Gap between bands 1 and 2 in the continuum model of graphene twisted by 1.25°, with a sublattice mass

Write wave vectors in the basis of two unit moiré reciprocal vectors, the second 60° anticlockwise of the first, so that G has integer entries and K = (1/3, 1/3). In one valley and in meV, layer 1 has 375 σ·p + 10 σz with p = k + G + K, and layer 2 has 375 σ·p with p = k + G − K. Tunnelling from 2 to 1 is T = Σ (100 σ·n) exp(iq·r), over q = (−1/3, −1/3), (2/3, −1/3), (−1/3, 2/3), where n is q's direction turned anticlockwise by 90°. Number the bands in order as …, −1, 1, …, continuing from the bare cones. Bound Δ = min E₂(k) − max E₁(k).

Bounds, including those on ‖W‖ and |k| below, are rounded outwards (lower ones down, upper ones up). Percentages and bounds on Δ come from the printed numbers.

T has two off-diagonal entries, each 100 times a sum of three phases. So W, which is all of H but the kinetic term, has ‖W‖ ≤ 3×100 + 10 = 310.

H has no lowest level, so a truncated matrix A gives no bound by itself. In the window |E| < 220, and for |k| ≤ 0.578, an omitted wave keeps a margin d = 375(|G ± K| − 0.578) − 310 − 220. If every d is positive, the omitted block of H − E has an inverse between ±1/d, even while W is being switched on. So by the Schur complement, with N states kept, bands 1 and 2 lie between levels N/2 + 1 and N/2 + 2 of A − R and the same levels of A + R, where R = Σ W|p⟩⟨p|W/d over the omitted states. A bound counts only if it falls inside the window. Where a coarse search puts the edges:

states | least d | E₁ at Γ, in A | certified | E₂ at Γ, in A | certified
24 | 375(√(7/3) − 0.578) − 530 ≈ −174 | 38.12 | no bound | 134.27 | no bound
48 | 375(√(13/3) − 0.578) − 530 ≈ 34 | 38.04 | [36.3, 38.9] | 134.10 | [130.7, 134.8]
108 | 375(√(25/3) − 0.578) − 530 ≈ 336 | 38.063 | [38.063, 38.064] | 134.121 | [134.121, 134.122]

In A, E₁ is too low with 48 states and too high with 24 states, and E₂ is too low with 48 states and too high with 24 states. Threefold rotations leave 1/3 of the zone, a polygon with corners Γ = (0, 0), M′ = (1/2, −1/2), M = (0, 1/2), K′ = (2/3, −1/3) and K = (1/3, 1/3).

k | bare cones | E₁ | E₂
Γ | 217, 217 | [38.0, 38.1] | [134.1, 134.2]
M′ | 108, 108 | [17.0, 17.1] | [160.2, 160.3]
K | 0, 217 | [3.7, 3.8] | [183.7, 183.8]
K′ | 0, 217 | [6.2, 6.3] | [183.5, 183.6]

A is affine in k. On a triangle, the top Ritz value of A + R in the centre's states up to band 1 is convex, and so greatest at a corner. Six triangles give E₁ ≤ 63.8:

corners | top Ritz value there
Γ, M, (1/6, 1/6) | 63.8, 34.8, 27.3
Γ, (1/3, −1/6), K | 63.8, 40.8, 43.1
Γ, M′, (1/3, −1/6) | 63.8, 34.9, 27.5
(1/6, 1/6), M, K | 30.3, 27.1, 11.5
(1/3, −1/6), M′, K′ | 30.6, 27.2, 14.1
(1/3, −1/6), K′, K | 33.7, 26.7, 47.3

For E₂, add to A − R a large multiple of the projector on the centre's states up to band 1. By its rank, the least eigenvalue is still at most the level that bounds E₂. That is concave, and so least at a corner. Six triangles give E₂ ≥ 105.5:

corners | least eigenvalue there
Γ, M, (1/6, 1/6) | 105.5, 140.3, 147.0
Γ, (1/3, −1/6), K | 105.5, 132.4, 148.9
Γ, M′, (1/3, −1/6) | 105.5, 140.3, 146.9
(1/6, 1/6), M, K | 143.7, 148.9, 178.4
(1/3, −1/6), M′, K′ | 143.6, 148.9, 178.2
(1/3, −1/6), K′, K | 139.1, 165.7, 139.0

Conversely, E₁ ≥ 38.06327 at Γ and E₂ ≤ 134.12110 there too, so Δ ≤ 96.05783. The slack is the distance to that, as a share of its size. Now bisect the worst cell repeatedly, each half keeping its parent's bound if that is better.

triangles | max E₁ ≤ | min E₂ ≥ | Δ ≥ | slack | time
6 + 6 | 63.8 | 105.5 | 41.7 | 57% | 0.2 s
24 + 24 | 40.6 | 132.7 | 92.1 | 4.1% | 1.0 s
100 + 100 | 38.06334 | 134.12064 | 96.05730 | 0.00055% | 4.9 s

So 96.05730 ≤ Δ ≤ 96.05783 meV. Discarding the cells whose bounds rule them out puts the maximum within 0.002 of Γ and the minimum within 0.0046 of Γ, up to symmetry.